# A lower bound on the energy of every unrestricted Hartree–Fock determinant with a given spin projection: 4 electrons in 3 orbitals of [CH₂=CHCH₂···H···H]⁻ with H1 1.10 Å from C2 and 2.07 Å from H10

The reacting complex [CH₂=CHCH₂···H···H]⁻, with H1 1.10 Å from C2 and 2.07 Å from H10, in a straight line. We keep 4 electrons in 3 localized RHF/6-31G* orbitals, and freeze the other 22. Filled in the mean field: 1 = σ(H1–C2), 2 = s(H10). Empty: 3 = σ*(H1–C2).

H = Σ h_pq E_pq + ½ Σ (pq|rs) (E_pq E_rs − δ_qr E_ps), where E_pq = a†_p↑ a_q↑ + a†_p↓ a_q↓. It is defined by these rounded integrals, in units of 10 millihartree, with h_pq = h_qp and (pq|rs) = (qp|rs) = (rs|pq). Any others are zero.
h11 = −158, h22 = −95, h33 = −72, h12 = −3, h13 = −8, h23 = −4
(11|11) = 68, (11|22) = 22, (11|33) = 62, (22|22) = 52, (22|33) = 26, (33|33) = 62
(13|13) = 15, (23|23) = 3
(11|12) = −1, (11|23) = 6, (22|12) = 1, (22|13) = 4, (22|23) = −6, (33|13) = 4, (33|23) = 5
(12|13) = 2

Proved bounds are rounded outwards, and the gaps between them come from the printed numbers. Means, estimates and other approximate numbers below are rounded one at a time, so a list of them can miss its exact total in the last digit, and one that shows as zero may just be small.

Let E be the lowest energy of any single determinant with two up and two down electrons, whose orbitals are real combinations of these and may differ between the spins. A self-consistent field calculation finds only a stationary point. The aim is to prove how far below it the global minimum can be.

## The energy as a quadratic polynomial

A determinant is described by a density matrix γ for each spin, which is symmetric, has γ² = γ, and has the number of electrons as its trace. The mean-field determinant |220⟩ has the energy −298. If δ↑ and δ↓ are the changes in γ from it, and δ is their sum, the energy changes by exactly
Σ_σ tr F_σ δ_σ + ½ Σ (pq|rs) δ_pq δ_rs − ½ Σ_σ Σ (pr|qs) δ_σpq δ_σrs.
Its Fock matrix F_σpq = h_pq + Σ (pq|rs)(γ↑ + γ↓)_rs − Σ (pr|qs) γ_σrs is
for both spins: F11 = −46, F22 = 1, F33 = 86, F12 = −3
The exchange term makes this polynomial non-convex. But we may add Σ_σ tr Λ_σ (γ_σ² − γ_σ) for any symmetric matrices Λ, as that is zero for every determinant. It adds tr Λ δ² to the quadratic part. If that makes it positive definite, completing the square gives a lower bound. We settle for the first such bound that comes within 2 millihartree of our upper bound, if one does.

## The natural multipliers

To cancel the linear terms among the filled orbitals and among the empty ones, take Λ = γ (μ − F) γ + (1 − γ)(F − μ)(1 − γ), where μ is free because the trace of δ_σ is zero. That leaves only the elements of F between filled and empty orbitals, which vanish at a stationary point. Choose μ to make the quadratic part as positive as possible:
for both spins, μ = 49: Λ11 = 95, Λ22 = 48, Λ33 = 37, Λ12 = 3

Two kinds of change are most likely to make the quadratic part negative, because they move the two spins oppositely and so cost no Coulomb energy. Let Δ = F_aa − F_ii, averaged over the spins that move. Rotating a filled orbital i towards an empty one a, with δ↑_ia = −δ↓_ia = x, gives 2x² (Δ − (ii|aa) − (ia|ia)). Moving occupation, with δ↑_aa = −δ↑_ii = −δ↓_aa = δ↓_ii = x, gives 2x² (Δ − ½ (ii|ii) − ½ (aa|aa) + (ia|ia)).

| i → a | Δ | bracket for rotating | bracket for moving occupation |
| --- | --- | --- | --- |
| 1 → 3 | 132 | 55 | 82 |
| 2 → 3 | 85 | 56 | 31 |

An exact Cholesky factorization shows that the quadratic part is positive definite on traceless δ↑ and δ↓. Its lowest eigenvalue, for tr δ↑² + tr δ↓² = 1, is about 13. There is no linear term, so E ≥ −298.00.

## What correlation adds

Let E′ be the lowest energy of any state of 4 electrons.

H is small enough to diagonalize numerically, so we use the ground state and its energy to choose a short trial state, allowing up to six configurations and 20 determinants in all. For an upper bound, mix these configurations, where |220⟩ means a†_1↑ a†_1↓ a†_2↑ a†_2↓ acting on the vacuum, and so on:
φ1 = |220⟩
φ2 = |022⟩
The determinant |220⟩ has the energy −2·158 − 2·95 + 68 + 52 + 4·22 = −298. By the Slater–Condon rules, the lower triangle of ⟨φi|H + 298|φj⟩ is
φ1: 0
φ2: 15, 176
Take ψ′ = 50 φ1 − 4 φ2. Then ⟨ψ′|H + 298|ψ′⟩ = −3184 and ⟨ψ′|ψ′⟩ = 2516, so E′ ≤ −298 − 3184/2516 ≤ −299.26.

So no such determinant comes within 1.26 of the true energy.

## Result

So it is proved that E = −298 exactly: the mean-field determinant is the global minimum.

# The same method for 4 electrons in 3 orbitals of [CH₂=CHCH₂···H···H]⁻ with H1 1.13 Å from C2 and 1.48 Å from H10

The reacting complex [CH₂=CHCH₂···H···H]⁻, with H1 1.13 Å from C2 and 1.48 Å from H10, in a straight line. We keep 4 electrons in 3 localized RHF/6-31G* orbitals, and freeze the other 22. Filled in the mean field: 1 = σ(H1–C2), 2 = s(H10). Empty: 3 = σ*(H1–C2).

H = Σ h_pq E_pq + ½ Σ (pq|rs) (E_pq E_rs − δ_qr E_ps), where E_pq = a†_p↑ a_q↑ + a†_p↓ a_q↓. It is defined by these rounded integrals, in units of 10 millihartree, with h_pq = h_qp and (pq|rs) = (qp|rs) = (rs|pq). Any others are zero.
h11 = −161, h22 = −109, h33 = −77, h12 = −9, h13 = −11, h23 = −6
(11|11) = 67, (11|22) = 28, (11|33) = 60, (22|22) = 53, (22|33) = 35, (33|33) = 62
(12|12) = 1, (13|13) = 14, (23|23) = 5
(11|23) = 8, (22|12) = 2, (22|13) = 6, (22|23) = −7, (33|12) = 1, (33|13) = 6, (33|23) = 6
(12|13) = 3

Let E be the lowest energy of any single determinant with two up and two down electrons, whose orbitals are real combinations of these and may differ between the spins.

## The energy as a quadratic polynomial

The mean-field determinant |220⟩ has the energy −310.
Its Fock matrix F_σpq = h_pq + Σ (pq|rs)(γ↑ + γ↓)_rs − Σ (pr|qs) γ_σrs is
for both spins: F11 = −39, F22 = −1, F33 = 94, F12 = −7, F13 = 1

## The natural multipliers

Choose μ to make the quadratic part as positive as possible:
for both spins, μ = 53: Λ11 = 92, Λ22 = 54, Λ33 = 41, Λ12 = 7

| i → a | Δ | bracket for rotating | bracket for moving occupation |
| --- | --- | --- | --- |
| 1 → 3 | 133 | 59 | 82.5 |
| 2 → 3 | 95 | 55 | 42.5 |

An exact Cholesky factorization shows that the quadratic part is positive definite on traceless δ↑ and δ↓. Its lowest eigenvalue, for tr δ↑² + tr δ↓² = 1, is about 17. Completing the square on the linear terms that remain puts the polynomial's minimum at most 0.02 below −310, so E ≥ −310.02.

Going downhill numerically from 40 random starts gets only about 0.017 below the mean field, so we keep the mean-field determinant.

## What correlation adds

Let E′ be the lowest energy of any state of 4 electrons.

H is small enough to diagonalize numerically, so we use the ground state and its energy to choose a short trial state, allowing up to six configurations and 20 determinants in all. For an upper bound, mix these configurations, where |220⟩ means a†_1↑ a†_1↓ a†_2↑ a†_2↓ acting on the vacuum, and so on:
φ1 = |220⟩
φ2 = |022⟩
φ3 = |202⟩
The determinant |220⟩ has the energy −2·161 − 2·109 + 67 + 53 + 4·28 − 2·1 = −310. By the Slater–Condon rules, the lower triangle of ⟨φi|H + 310|φj⟩ is
φ1: 0
φ2: 14, 183
φ3: 5, 1, 175
Take ψ′ = 50 φ1 − 4 φ2 − φ3. Then ⟨ψ′|H + 310|ψ′⟩ = −2989 and ⟨ψ′|ψ′⟩ = 2517, so E′ ≤ −310 − 2989/2517 ≤ −311.18.

So no such determinant comes within 1.16 of the true energy.

## Result

So −310.02 ≤ E ≤ −310.00 is proved for this Hamiltonian. No such determinant is more than 0.02 below the mean-field one.

# The same method for 4 electrons in 3 orbitals of [CH₂=CHCH₂···H···H]⁻ with H1 1.21 Å from C2 and 1.17 Å from H10

The reacting complex [CH₂=CHCH₂···H···H]⁻, with H1 1.21 Å from C2 and 1.17 Å from H10, in a straight line. We keep 4 electrons in 3 localized RHF/6-31G* orbitals, and freeze the other 22. Filled in the mean field: 1 = σ(H1–C2), 2 = σ(H1–H10). Empty: 3 = σ*(C2–H1–H10).

H = Σ h_pq E_pq + ½ Σ (pq|rs) (E_pq E_rs − δ_qr E_ps), where E_pq = a†_p↑ a_q↑ + a†_p↓ a_q↓. It is defined by these rounded integrals, in units of 10 millihartree, with h_pq = h_qp and (pq|rs) = (qp|rs) = (rs|pq). Any others are zero.
h11 = −158, h22 = −120, h33 = −80, h12 = −16, h13 = 12, h23 = 8
(11|11) = 64, (11|22) = 31, (11|33) = 57, (22|22) = 54, (22|33) = 42, (33|33) = 62
(12|12) = 2, (13|13) = 13, (23|23) = 8
(11|12) = 1, (11|13) = 2, (11|23) = −10, (22|12) = 3, (22|13) = −7, (22|23) = 7, (33|12) = 4, (33|13) = −7, (33|23) = −7
(12|13) = −4, (12|23) = −1, (13|23) = 1

Let E be the lowest energy of any single determinant with two up and two down electrons, whose orbitals are real combinations of these and may differ between the spins.

## The energy as a quadratic polynomial

The mean-field determinant |220⟩ has the energy −318.
Its Fock matrix F_σpq = h_pq + Σ (pq|rs)(γ↑ + γ↓)_rs − Σ (pr|qs) γ_σrs is
for both spins: F11 = −34, F22 = −6, F33 = 97, F12 = −12, F13 = 1, F23 = −1

## The natural multipliers

Choose μ to make the quadratic part as positive as possible:
for both spins, μ = 53: Λ11 = 87, Λ22 = 59, Λ33 = 44, Λ12 = 12

| i → a | Δ | bracket for rotating | bracket for moving occupation |
| --- | --- | --- | --- |
| 1 → 3 | 131 | 61 | 81 |
| 2 → 3 | 103 | 53 | 53 |

An exact Cholesky factorization shows that the quadratic part is positive definite on traceless δ↑ and δ↓. Its lowest eigenvalue, for tr δ↑² + tr δ↓² = 1, is about 18. Completing the square on the linear terms that remain puts the polynomial's minimum at most 0.05 below −318, so E ≥ −318.05.

Going downhill numerically from 40 random starts gets only about 0.046 below the mean field, so we keep the mean-field determinant.

## What correlation adds

Let E′ be the lowest energy of any state of 4 electrons.

H is small enough to diagonalize numerically, so we use the ground state and its energy to choose a short trial state, allowing up to six configurations and 20 determinants in all. For an upper bound, mix these configurations, where |220⟩ means a†_1↑ a†_1↓ a†_2↑ a†_2↓ acting on the vacuum, and so on:
φ1 = |220⟩
φ2 = |022⟩
φ3 = |202⟩
The determinant |220⟩ has the energy −2·158 − 2·120 + 64 + 54 + 4·31 − 2·2 = −318. By the Slater–Condon rules, the lower triangle of ⟨φi|H + 318|φj⟩ is
φ1: 0
φ2: 13, 186
φ3: 8, 2, 170
Take ψ′ = 50 φ1 − 3 φ2 − 2 φ3. Then ⟨ψ′|H + 318|ψ′⟩ = −3122 and ⟨ψ′|ψ′⟩ = 2513, so E′ ≤ −318 − 3122/2513 ≤ −319.24.

So no such determinant comes within 1.19 of the true energy.

## Result

So −318.05 ≤ E ≤ −318.00 is proved for this Hamiltonian. No such determinant is more than 0.05 below the mean-field one.

# The same method for 4 electrons in 4 orbitals of ScF₂⁺

ScF₂⁺, bent to 120°. It lies in the yz plane. We keep 4 electrons in 4 localized RHF/def2-SVP orbitals, and freeze the other 34. Filled in the mean field: 1 = px(F2), 2 = px(F3). Empty: 3 = dxy(Sc), 4 = dyz(Sc).

H = Σ h_pq E_pq + ½ Σ (pq|rs) (E_pq E_rs − δ_qr E_ps), where E_pq = a†_p↑ a_q↑ + a†_p↓ a_q↓. It is defined by these rounded integrals, in millihartree, with h_pq = h_qp and (pq|rs) = (qp|rs) = (rs|pq). Any others are zero.
h11 = −2006, h22 = −2006, h33 = −1335, h44 = −1346, h13 = 79, h23 = −79
(11|11) = 817, (11|22) = 176, (11|33) = 318, (11|44) = 323, (22|22) = 817, (22|33) = 318, (22|44) = 323, (33|33) = 542, (33|44) = 502, (44|44) = 541
(13|13) = 33, (14|14) = 5, (23|23) = 33, (24|24) = 5, (34|34) = 20
(11|12) = 2, (11|13) = −110, (11|23) = −16, (22|12) = 2, (22|13) = 16, (22|23) = 110, (33|12) = −4, (33|13) = 35, (33|23) = −35, (44|12) = −3, (44|13) = 26, (44|23) = −26
(12|13) = −1, (12|23) = 1, (13|23) = −4, (14|34) = 2, (24|34) = −2

Let E be the lowest energy of any single determinant with two up and two down electrons, whose orbitals are real combinations of these and may differ between the spins.

## The energy as a quadratic polynomial

The mean-field determinant |2200⟩ has the energy −5686.
Its Fock matrix F_σpq = h_pq + Σ (pq|rs)(γ↑ + γ↓)_rs − Σ (pr|qs) γ_σrs is
for both spins: F11 = −837, F22 = −837, F33 = −129, F44 = −64, F12 = 4

## The natural multipliers

Choose μ to make the quadratic part as positive as possible:
for both spins, μ = −395: Λ11 = 442, Λ22 = 442, Λ33 = 266, Λ44 = 331, Λ12 = −4

| i → a | Δ | bracket for rotating | bracket for moving occupation |
| --- | --- | --- | --- |
| 1 → 3 | 708 | 357 | 61.5 |
| 1 → 4 | 773 | 445 | 99 |
| 2 → 3 | 708 | 357 | 61.5 |
| 2 → 4 | 773 | 445 | 99 |

Here the quadratic part isn't positive. Its lowest eigenvalue, for tr δ↑² + tr δ↓² = 1, is about −0.70. For example, with the nonzero elements
δ↑11 = −10, δ↑22 = −10, δ↑33 = 20, δ↑12 = −1, δ↑13 = 5, δ↑23 = −5, δ↓11 = 10, δ↓22 = 10, δ↓33 = −20, δ↓12 = 1, δ↓13 = −5, δ↓23 = 5
it is −564. Either there is a lower determinant, or these multipliers are too weak to show that there isn't.

Going downhill numerically from 40 random starts finds nothing that is even a millihartree lower.

## Using the limits on the occupations

So far nothing says directly that each occupation lies between 0 and 1. The term (pp|pp) δ↑_pp δ↓_pp can then be negative even for a filled or an empty orbital, by taking one spin's occupation outside that range. But γ↑_pp γ↓_pp and (1 − γ↑_pp)(1 − γ↓_pp) are nonnegative, so we may subtract multiples of them, which cancels part of that term. Tuning for the most positive quadratic part, with a penalty on large multiples, and then rounding, subtract
665(1 − γ↑11)(1 − γ↓11) + 665(1 − γ↑22)(1 − γ↓22) + 200 γ↑33 γ↓33 + 24 γ↑44 γ↓44

Use the same rule for Λ. Choose μ to make the quadratic part as positive as possible, and round:
for both spins, μ = −524: Λ11 = 313, Λ22 = 313, Λ33 = 395, Λ44 = 460, Λ12 = −4

An exact Cholesky factorization shows that the quadratic part is positive definite on traceless δ↑ and δ↓. Its lowest eigenvalue, for tr δ↑² + tr δ↓² = 1, is about 125. There is no linear term, so E ≥ −5686.0.

## Result

So it is proved that E = −5686 exactly: the mean-field determinant is the global minimum.

# The same method for one O–F σ bond and three lone pairs of hypofluorous acid with its O–F bond stretched to 3.35 Å

Hypofluorous acid (FHO, SMILES OF), with its O–F bond stretched from 1.39 to 3.35 Å. It lies in the xy plane. We keep 8 electrons in 5 localized RHF/6-31G* orbitals, and freeze the other 10. Filled in the mean field: 1 = s(F), 2 = p(F), 3 = pz(F), 4 = σ(O–F). Empty: 5 = σ*(O–F).

H = Σ h_pq E_pq + ½ Σ (pq|rs) (E_pq E_rs − δ_qr E_ps), where E_pq = a†_p↑ a_q↑ + a†_p↓ a_q↓. It is defined by these rounded integrals, in units of 5 millihartree, with h_pq = h_qp and (pq|rs) = (qp|rs) = (rs|pq). Any others are zero.
h11 = −1314, h22 = −1151, h33 = −1151, h44 = −847, h55 = −628, h14 = −6, h15 = 2, h45 = 381
(11|11) = 180, (11|22) = 174, (11|33) = 174, (11|44) = 121, (11|55) = 83, (22|22) = 182, (22|33) = 164, (22|44) = 114, (22|55) = 79, (33|33) = 182, (33|44) = 114, (33|55) = 79, (44|44) = 105, (44|55) = 93, (55|55) = 107
(12|12) = 35, (13|13) = 35, (14|14) = 22, (15|15) = 13, (23|23) = 9, (24|24) = 6, (25|25) = 3, (34|34) = 6, (35|35) = 3, (45|45) = 60
(11|14) = −1, (11|15) = 1, (11|45) = −67, (22|45) = −62, (33|45) = −62, (44|14) = 2, (44|15) = −1, (44|45) = −24, (55|14) = 2, (55|15) = −2, (55|45) = 13
(14|15) = −17, (14|45) = 1, (15|45) = −1, (24|25) = −4, (34|35) = −4

Let E be the lowest energy of any single determinant with four up and four down electrons, whose orbitals are real combinations of these and may differ between the spins.

## The energy as a quadratic polynomial

The mean-field determinant |22220⟩ has the energy −5059.
Its Fock matrix F_σpq = h_pq + Σ (pq|rs)(γ↑ + γ↓)_rs − Σ (pr|qs) γ_σrs is
for both spins: F11 = −288, F22 = −115, F33 = −115, F44 = −78, F55 = −39, F14 = −5

## The natural multipliers

Choose μ to make the quadratic part as positive as possible:
for both spins, μ = −59: Λ11 = 229, Λ22 = 56, Λ33 = 56, Λ44 = 19, Λ55 = 20, Λ14 = 5

| i → a | Δ | bracket for rotating | bracket for moving occupation |
| --- | --- | --- | --- |
| 1 → 5 | 249 | 153 | 118.5 |
| 2 → 5 | 76 | −6 | −65.5 |
| 3 → 5 | 76 | −6 | −65.5 |
| 4 → 5 | 39 | −114 | −7 |

Here the quadratic part isn't positive. Its lowest eigenvalue, for tr δ↑² + tr δ↓² = 1, is about −63. For example, with the nonzero elements
δ↑22 = −1, δ↑33 = −1, δ↑55 = 2, δ↑45 = 1, δ↓22 = 1, δ↓33 = 1, δ↓55 = −2, δ↓45 = −1
it is −766. Either there is a lower determinant, or these multipliers are too weak to show that there isn't.

## A lower determinant

Going downhill numerically from 40 random starts, and keeping the lowest result, leads to these orbitals, as unnormalized combinations of orbitals 1 to 5:
for spin up: (1, 0, 0, 0, 0.01), (0, 1, 0, 0, 0), (0, 0, 1, 0, 0) and (0, 0, 0, 1, −0.7)
for spin down: (1, 0, 0, 0, −0.02), (0, 1, 0, 0, 0), (0, 0, 1, 0, 0) and (0, 0, 0, 1, 1.26)
Its occupations are about (2.00, 2.00, 2.00, 1.06, 0.94), and its mean of S² is about 1.00. Evaluating its energy exactly gives E ≤ −5112.53, which is about 53.53 below the mean field.

Its Fock matrix, which the working uses unrounded, has these elements, apart from any that round to zero:
for spin up: F11 = −339.2, F22 = −152.9, F33 = −152.9, F44 = −97.9, F55 = −28.5, F14 = −3.4, F15 = −0.3, F45 = 96.7
for spin down: F11 = −304, F22 = −144.4, F33 = −144.4, F44 = −39.1, F55 = −66.8, F14 = −4.5, F15 = 1.4, F45 = −60.2

With the same rule for Λ about this determinant, the best choice is μ = −71 for spin up and μ = −63 for spin down.

The quadratic part's lowest eigenvalue is then about −4.9, which isn't enough.

## Using the limits on the occupations

Tuning for the most positive quadratic part, with a penalty on large multiples, and then rounding, subtract
31 γ↑55 γ↓55

With the same rule for Λ about this determinant, the best choice is μ = −67 for spin up and μ = −65 for spin down.

The quadratic part's lowest eigenvalue is then about −4.4, which isn't enough.

## Tuning all the multipliers

Large enough multipliers always make the quadratic part positive, but they leave a linear term, and completing the square then costs something. Tuning all the multipliers numerically for the best bound, with a safety margin so that the quadratic part stays positive when they are rounded, gives
for spin up: Λ11 = 255.2, Λ22 = 86.6, Λ33 = 86.6, Λ44 = 84.7, Λ55 = 79.8, Λ14 = 2.9, Λ15 = −0.4, Λ45 = 0.1
for spin down: Λ11 = 254.8, Λ22 = 87, Λ33 = 87, Λ44 = 85.6, Λ55 = 81.3, Λ14 = 2.8, Λ15 = −0.2, Λ45 = −0.3
and, in place of any earlier ones, the nonnegative products to subtract are 382.6(1 − γ↑11)(1 − γ↓11) + 2.8(1 − γ↑22)(1 − γ↓22) + 2.8(1 − γ↑33)(1 − γ↓33).

An exact Cholesky factorization shows that the quadratic part is positive definite on traceless δ↑ and δ↓. Its lowest eigenvalue, for tr δ↑² + tr δ↓² = 1, is about 0.24. Completing the square on the linear terms that remain puts the polynomial's minimum at most 8.09 below −5112.53, so E ≥ −5120.62.

That leaves room for a lower determinant, so we try 260 more random starts, but they do no better than the first 40.

## Result

So −5120.62 ≤ E ≤ −5112.53 is proved for this Hamiltonian. No such determinant is more than 8.09 below the one that was found.